Contact forces on a line: energy bounds for ABCD with masses 1 : 6 : 1 : 4

Particles on a continuous line, at zero total momentum, have H = Σpᵢ²/2mᵢ − Σgᵢⱼ δ(xᵢ − xⱼ), with ħ = 1, masses m_A = 1, m_B = 6, m_C = 1 and m_D = 4, and couplings g_AB = 4, g_AC = 4, g_AD = 2, g_BC = 4, g_BD = 3 and g_CD = 0. Bound the bottom E of the spectrum of ABCD, and test its stability.

Bounds given as decimals are rounded outwards (lower ones down, upper ones up), and decimal values of ε down. Percentages come from the printed numbers.

Pairs. If the kinetic energy is shared out as Σaᵢⱼpᵢⱼ², with pᵢⱼ conjugate to xᵢ − xⱼ, each attractive pair contributes at least −g²/4a. With μ the reduced mass, the naive a = 1/(6μ) drops the pairs' overall motion, and Hall and Post's a = (mᵢ + mⱼ)/(2μΣm) does not. Their optimized version also mixes spectators' momenta into each pᵢⱼ (particles are numbered alphabetically). Percentages are gaps to the best upper bound, relative to its size.
The attractive pairs AB, AC, AD, BC and BD get a = (7/36, 1/3, 5/24, 7/36, 5/72) and E ≥ −144/7 − 12 − 24/5 − 144/7 − 162/5 = −3162/35 (116%), or a = (49/144, 1/6, 25/96, 49/144, 25/144) and E ≥ −576/49 − 24 − 96/25 − 576/49 − 324/25 ≥ −64.32 (54%). With p₁₂ = (p₁ − p₂)/2 − (45/176)p₃ − (31/88)p₄, p₁₃ = (p₁ − p₃)/2 + (10/153)p₂ + (13/153)p₄, p₁₄ = (p₁ − p₄)/2 − (47/206)p₂ − (12/103)p₃, p₂₃ = (p₂ − p₃)/2 + (65/216)p₁ + (11/27)p₄ and p₂₄ = (p₂ − p₄)/2 + (15/82)p₁ + (21/82)p₃, the shares can be a = (0.35792, 0.46327, 0.19554, 0.40034, 0.18243), rounded down, and E ≥ −47.25 (13%).

Orderings. Cut space into the orderings of the particles, and split each contact's g into shares y and y′ for the two orderings that meet there. In one ordering, give the particles numbers u that step up by y from left to right. Completing the squares |∂ᵢΨ + 2mᵢuᵢΨ|², with Σmu shifted to 0, absorbs those shares and leaves the energy ε = −2[Σmu² − (Σmu)²/Σm], so E ≥ min ε. One choice is y = g/2. Another is Barta's, 2mᵢuᵢ = −∂ᵢ ln ψ for ψ = exp(−Σκᵢⱼ|xᵢ − xⱼ|) with κ = μg, and then ε is ψ's local energy. Mirror images are counted together.
Here κ = 24/7 (AB), 2 (AC), 8/5 (AD), 24/7 (BC), 36/5 (BD) and 0 (CD).
ordering | ε for y = g/2 | 2mu from ψ | its ε
ABCD | −112/3 | −246/35, −36/5, 38/7, 44/5 | −53.44
ABDC | −611/24 | −246/35, −36/5, 44/5, 38/7 | −53.44
ACBD | −58 | −246/35, −10/7, −12/35, 44/5 | −35.42
ACDB | −161/6 | −246/35, −10/7, −28/5, 492/35 | −46.11
ADBC | −755/24 | −246/35, −28/5, 36/5, 38/7 | −47.68
ADCB | −179/6 | −246/35, −28/5, −10/7, 492/35 | −46.11
BACD | −262/3 | −492/35, −6/35, 38/7, 44/5 | −40.90
BADC | −299/6 | −492/35, −6/35, 44/5, 38/7 | −40.90
BCAD | −382/3 | −492/35, 10/7, 134/35, 44/5 | −34.50
BDAC | −257/6 | −492/35, 28/5, 106/35, 38/7 | −39.71
CABD | −58 | −38/7, −106/35, −12/35, 44/5 | −29.02
CBAD | −64 | −38/7, −36/5, 134/35, 44/5 | −36.07
Halving is limited by BCAD, where u = (0, 2, 4, 5) and E ≥ −2[120 − 26²/12] = −382/3 (205%). Barta's choice is limited by ABCD, and gives E ≥ −53.44 (28%).

Best shares. Maximizing min ε, with y + y′ ≥ g at each contact, is a convex problem, whose solution is rounded here. The last column compares its multipliers with the orderings' probabilities in the best one-term trial state, each rounded so that they add up to 1.
ordering | y | ε | probability
ABCD | 2.596, 2.833, −1.273 | −42.01 | 0.078 / 0.072
ABDC | 2.509, 1.603, 1.273 | −42.04 | 0.138 / 0.121
ACBD | 2.45, 1.167, 1.282 | −42.02 | 0.103 / 0.111
ACDB | 2.616, 0.172, 1.718 | −42.03 | 0.078 / 0.075
ADBC | 2.293, 1.397, 1.999 | −42.01 | 0.143 / 0.131
ADCB | 2.563, −0.172, 2.001 | −42.03 | 0.054 / 0.052
BACD | 1.404, 2.448, −1.501 | −42.02 | 0.033 / 0.034
BADC | 1.491, 0.857, 1.501 | −42.01 | 0.057 / 0.057
BCAD | 1.648, 1.552, −0.563 | −42.04 | 0.033 / 0.036
BDAC | 1.666, 1.143, 1.384 | −42.03 | 0.086 / 0.089
CABD | 1.55, 1.745, 1.334 | −42.03 | 0.113 / 0.131
CBAD | 2.352, 2.255, −0.293 | −42.02 | 0.084 / 0.091
So E ≥ −42.04, and with six decimals in y, E ≥ −42.02 (0.53%, 0.1 s).

Upper bounds. The state exp(−Σ c × gap between neighbours) is continuous if each rate c depends only on the two groups that the gap separates, and an ordering then has weight Π1/c, as does its mirror image.
Barta's ψ has c = 246/35 (A|BCD), 492/35 (B|ACD), 38/7 (C|ABD), 44/5 (D|ABC), 498/35 (AB|CD), 296/35 (AC|BD) and 442/35 (AD|BC), and the weighted mean of its unrounded ε gives E ≤ −41.37. Rates (6.6, 14, 5.6, 9.5, 14, 9, 13) give −41.63, and a sum of six such terms gives −41.80 (7.6 s).

Result. The same method bounds the fragments, whose energies are the break-up thresholds. For the whole cluster, −42.02 ≤ E ≤ −41.80. The thresholds obey E(ABD) ≥ −23.89, E(ABC) ≥ −23.73, E(BCD) ≥ −17.91 and E(BD) + E(AC) ≥ −14.80, and the rest are no lower than the last, so ABCD is stable by at least 17.